Josephson array at offset charge 1/2 on the nbo net: moment bootstrap

On the infinite nbo net (the face and edge centres of a cubic lattice, with square-planar bonds), each site has a phase θ and an integer charge n = −i∂/∂θ. A site has 4 neighbours. With ν = n − 1/2 and θ_ij = θ_i − θ_j,
H = ½ Σ ν_i² + (1/8) Σ_⟨ij⟩ ν_i ν_j − 0.1 Σ_⟨ij⟩ cos θ_ij.
Bound the ground-state energy per site, e.

Bounds and proved ranges are rounded outwards (lower ends down, upper ends up). Gaps come from the rounded bounds.

A first lower bound is an uncertainty relation. Let C + iS = 0.1 Σ_j exp i(θ − θ_j) around a site, so that C² + S² ≤ 0.16. For A = ν − i(5/4)S, A†A ≥ 0 reads ν² ≥ (5/4)C − (25/16)S². Using 2ν_i ν_j ≥ −ν_i² − ν_j², a site's energy is at least ¼ν² − ½C ≥ (25/64)C² − (3/16)C − 1/16, so e ≥ −0.085. Using instead ν² ≥ 1/4 and C ≤ 0.4 gives −0.1375.

Trial states give the upper bounds 0.0617 from a mean-field product with ⟨n⟩ = 0.08 to 0.92 and |⟨exp iθ⟩| = 0.37; 0.0555 from a product of clusters of 4 sites.

The bootstrap works with the moments of a large periodic lattice's ground state, which stays a ground state when averaged over the space group, complex conjugation, the global phase and (θ, ν) → (−θ, −ν). Let 1 be a neighbour of site 0, and average over the choices. Products are Weyl-ordered. Then
e = ½⟨ν²⟩ + ¼⟨ν₀ν₁⟩ − 0.2⟨cos(θ₀ − θ₁)⟩.
Minimizing this under constraints that the ground state obeys gives a lower bound. For any operators O, the matrix ⟨O†O′⟩ is positive (positivity), and ⟨[H, O]⟩ = 0 (stationarity). As no O can lower the energy, the matrix G(O, O′) = ½⟨O†[H, O′] + O′†[H, O]⟩ is positive too (stability). For example,
G(ν, ν) = 0.2⟨cos(θ₀ − θ₁)⟩
G(exp(iθ), exp(iθ)) = 1/2

The first rung is positivity for the operators 1, ν₀, and ν_j and exp ±iθ_0j for the 4 neighbours j of site 0. Later rungs add stationarity and stability, which grow with the moments in use, and these groups of operators (not counting any that the first rung has):
phases (17 operators): exp iθ within two steps
far (36 operators): ν and exp iθ_ij on bonds with an end within one step
two-step (36 operators): exp iθ_ik for two-step paths ijk that contain site 0
doubles (44 operators): exp 2iθ_ij on bonds at site 0, and exp ±i(θ_ji + θ_jk) for paths ijk that contain site 0
kicks (26 operators): exp iθ_i times 1, ν_i, ν_j or exp iθ_ij on the same bonds
currents (16 operators): ν_i exp ±iθ_ij there
integers: ⟨O†N(N − 1)O′⟩ is positive for phase factors O, as N = n₀ or n₀ + n_j is a whole number
Each dual certificate is checked in interval arithmetic. Its residual is controlled by a priori bounds from ⟨ν²⟩ ≤ 1.6, which holds because e is at most the energy of n = 0.

Each row keeps the earlier constraints. Where there was a choice, the first column shows the gap that each candidate would leave, and the best was taken. Gaps to 0.0555 are relative to the best trial state's gain over the state n = 0, which is 3/16 − 0.0555 = 0.1320.
gap if added | added | moments | largest matrix | e ≥ | gap | seconds (other candidates excluded)
– | first rung | 10 | 14 | −0.0467 | 77% | 0.02
phases 77%, far 74%, two-step 68%, doubles 65%, kicks 59%, currents 59%, integers 54%, stationarity 77%, stability 77% | integers | 42 | 14 | −0.0162 | 54% | 0.02
phases 54%, far 49%, two-step 49%, doubles 43%, kicks 40%, currents 41%, stationarity 54%, stability 54% | kicks | 53 | 26 | 0.0028 | 40% | 0.04
phases 37%, far 36%, two-step 37%, doubles 40%, currents 39%, stationarity 40%, stability 40% | far | 84 | 50 | 0.0082 | 36% | 0.06
phases 34%, two-step 34%, doubles 35%, currents 33%, stationarity 36%, stability 36% | currents | 94 | 66 | 0.0121 | 33% | 0.1
phases 31%, two-step 30%, doubles 31%, stationarity 31%, stability 33% | two-step | 220 | 102 | 0.0158 | 30% | 0.2
phases 30%, doubles 28%, stationarity 29%, stability 30% | doubles | 353 | 146 | 0.0188 | 28% | 0.7
phases 28%, stationarity 27%, stability 28% | stationarity | 353 | 146 | 0.0194 | 27% | 0.5
phases 27%, stability 27% | phases | 353 | 146 | 0.0194 | 27% | 0.4
– | stability | 791 | 146 | 0.0194 | 27% | 3
The last rung has 44 stationarity equations. Its gap is 53% without integers, 31% without currents, 30% without far, 29% without doubles, 29% without two-step, 28% without stationarity and still 27% without any one of stability, kicks or phases.

Some optimal moments of the first and last rungs follow. They are uncertified, and quantities at an optimum use their unrounded values. Extremizing a moment on the last rung, with the energy held below the best trial state's, proves a range for it. A dash marks a first-rung moment that isn't in e.
moment | first rung | last rung | proved range
⟨ν²⟩ | 0.08 | 0.26 | 0.24 to 0.42
⟨cos(θ₀ − θ₁)⟩ | 0.40 | 0.40 | 0.05 to 0.53
⟨ν₀ν₁⟩ | −0.02 | −0.13 | −0.31 to 0.02
⟨cos(2θ₀ − 2θ₁)⟩ | – | 0.002 | −0.20 to 0.24
In all, 0.0194 ≤ e ≤ 0.0555.

With integers, kicks, far, currents and two-step added, at other Josephson couplings:
factor | e ≥ | trial state's e | ⟨ν²⟩
1/4 | 0.0597 | 0.0622 | 0.2499 to 0.2594
1/2 | 0.049 | 0.061 | 0.249 to 0.298
2 | −0.075 | −0.028 | 0.24 to 0.59
4 | −0.307 | −0.249 | 0.27 to 0.85